The monomer–dimer gas on the stacked triangular lattice

The infinite stacked triangular lattice has a site at each integer (r₁,r₂,r₃). Bonds join sites that differ by (1,0,0), (0,1,0), (0,0,1) or (1,−1,0). Dimers cover bonds, no two sharing a site, with activity z = 1. Bound the pressure p = lim (ln Z)/N per site.

Bounds are rounded outwards (lower ones down, upper ones up), and the gaps between them come from the printed numbers.

By Heilmann–Lieb the matching polynomial's roots are real, with squares x ≤ 4(8 − 1) = 28. So p is the mean of g(x) = ½ ln(1 + x), whose derivatives alternate in sign. By Godsil, ⟨xᵏ⟩ counts closed walks of length 2k on the tree of self-avoiding paths.

From any site, the paths of 1, 2, … steps number 8, 56, 380, 2540, 16844, and the closed walks of 2, 4, … steps 8, 8² + 8×7 = 120, 8³ + 2×8×56 + 8×7² + 380 = 2180, then 43528 and 919608.
With two rings of 3 bonds per cell, the mean first departs from that on the tree of all non-reversing paths at k = 3: 2192 − 6×2 = 2180.

For k = 0, 1, …, the moments mₖ = ⟨xᵏ⟩ begin 1, 8, 120, 2180, 43528, 919608, 20172180, 454507488. The means of (28 − x)xᵏ begin 20, 104, 1180, 17512, 299176, 5576844.

A Gauss, Radau or Lobatto rule replaces the spectrum by a few weighted nodes with the same moments up to order K, fixing none, one or both ends of x's range as nodes. The others are the roots of a polynomial that is orthogonal under the weight which vanishes at those ends. The rule integrates a Hermite interpolant of g, whose remainder has one sign, so rules with a node at 0 give lower bounds and the others upper bounds.
K = 1: Lobatto gives (5/7) g(0) + (2/7) g(28), so p ≥ 0.481.
   Gauss gives g(8), so p ≤ 1.099.
K = 2: Radau gives (7/15) g(0) + (8/15) g(15), so p ≥ 0.739.
   Radau gives (50/57) g(26/5) + (7/57) g(28) ≈ 0.800241 + 0.206764, so p ≤ 1.008.
K = 3: Lobatto gives (799/2065) g(0) + 0.5504 g(295/26) + (190/3031) g(28) ≈ 0 + 0.6917 + 0.1055, so p ≥ 0.797.
   Gauss, from the roots of 14x² − 305x + 760, gives 0.6803 g(2.870) + 0.3197 g(18.92) ≈ 0.4603 + 0.4782, so p ≤ 0.939.
K = 4: Radau, from the roots of 190x² − 5414x + 29435, gives 0.3031 g(0) + 0.4875 g(7.314) + 0.2094 g(21.18) ≈ 0 + 0.516 + 0.324, so p ≥ 0.840.
   Radau, from the roots of 799x² − 14220x + 26803, gives 0.5985 g(2.143) + 0.36654 g(15.654) + 0.03498 g(28) ≈ 0.3427 + 0.5155 + 0.0589, so p ≤ 0.918.
K = 5: Lobatto, from the roots of 26803x² − 653134x + 2897346, gives 0.2669 g(0) + 0.4553 g(5.832) + 0.2573 g(18.54) + 0.02054 g(28) ≈ 0 + 0.437 + 0.382 + 0.035, so p ≥ 0.854.
   Gauss, from the roots of 8923x³ − 313818x² + 2679906x − 3233228, gives 0.49654 g(1.4390) + 0.35724 g(11.152) + 0.14622 g(22.578) ≈ 0.2214 + 0.4461 + 0.2311, so p ≤ 0.899.
K = 6: Radau, from the roots of 808307x³ − 33800792x² + 395866312x − 1125277247, gives 0.2242 g(0) + 0.39912 g(4.194) + 0.26939 g(14.13) + 0.10724 g(23.49) ≈ 0 + 0.329 + 0.366 + 0.171, so p ≥ 0.866.
   Radau, from the roots of 5412131x³ − 167747443x² + 1223336742x − 1203113825, gives 0.4490 g(1.162) + 0.3502 g(9.338) + 0.1884 g(20.50) + 0.01240 g(28) ≈ 0.173 + 0.409 + 0.289 + 0.021, so p ≤ 0.892.

Gaps are relative to the last row's midpoint, p ≈ 0.878.
K | p ≥ | p ≤ | gap/p
6 | 0.866 | 0.892 | 3.0%
7 | 0.870 | 0.886 | 1.8%
8 | 0.8741 | 0.8836 | 1.1%
9 | 0.8755 | 0.8814 | 0.67%
These rules and 9 exact moments took 1 s. The Mayer series begins 4 − 30 + 1090/3 − 5441 ≈ −5104, with growing terms. Over a range of z, K = 8 gives:
z | p ≥ | p ≤
1/4 | 0.45065 | 0.45095
1/2 | 0.6460 | 0.6482
1 | 0.8741 | 0.8836
2 | 1.125 | 1.153
4 | 1.392 | 1.451
10 | 1.757 | 1.874

The covered share of the sites is ρ = ⟨zx/(1 + zx)⟩. Its derivatives in x alternate too, and the rules without the top node are Padé approximants. These are the first few.
ρ ≤ 8z/(1 + 8z) ≤ 0.8889
ρ ≥ 8z/(1 + 15z) = 0.5000
ρ ≤ (112z + 760z²)/(14 + 305z + 760z²) ≤ 0.8082
ρ ≥ (1520z + 20512z²)/(190 + 5414z + 29435z²) ≥ 0.6287
ρ ≤ (71384z + 1439784z² + 3233228z³)/(8923 + 313818z + 2679906z² + 3233228z³) ≤ 0.7609
K = 9 gives 0.701 ≤ ρ ≤ 0.725. The Bethe approximation, which ignores rings, gives p ≈ 0.8801, and that is not excluded by the bounds. As z → ∞, the upper rule for ½⟨ln x⟩ puts the entropy of close-packed dimers at most 0.6808 per site, where the Brègman–Kahn–Lovász bound ln(8!)/16 is 0.6628.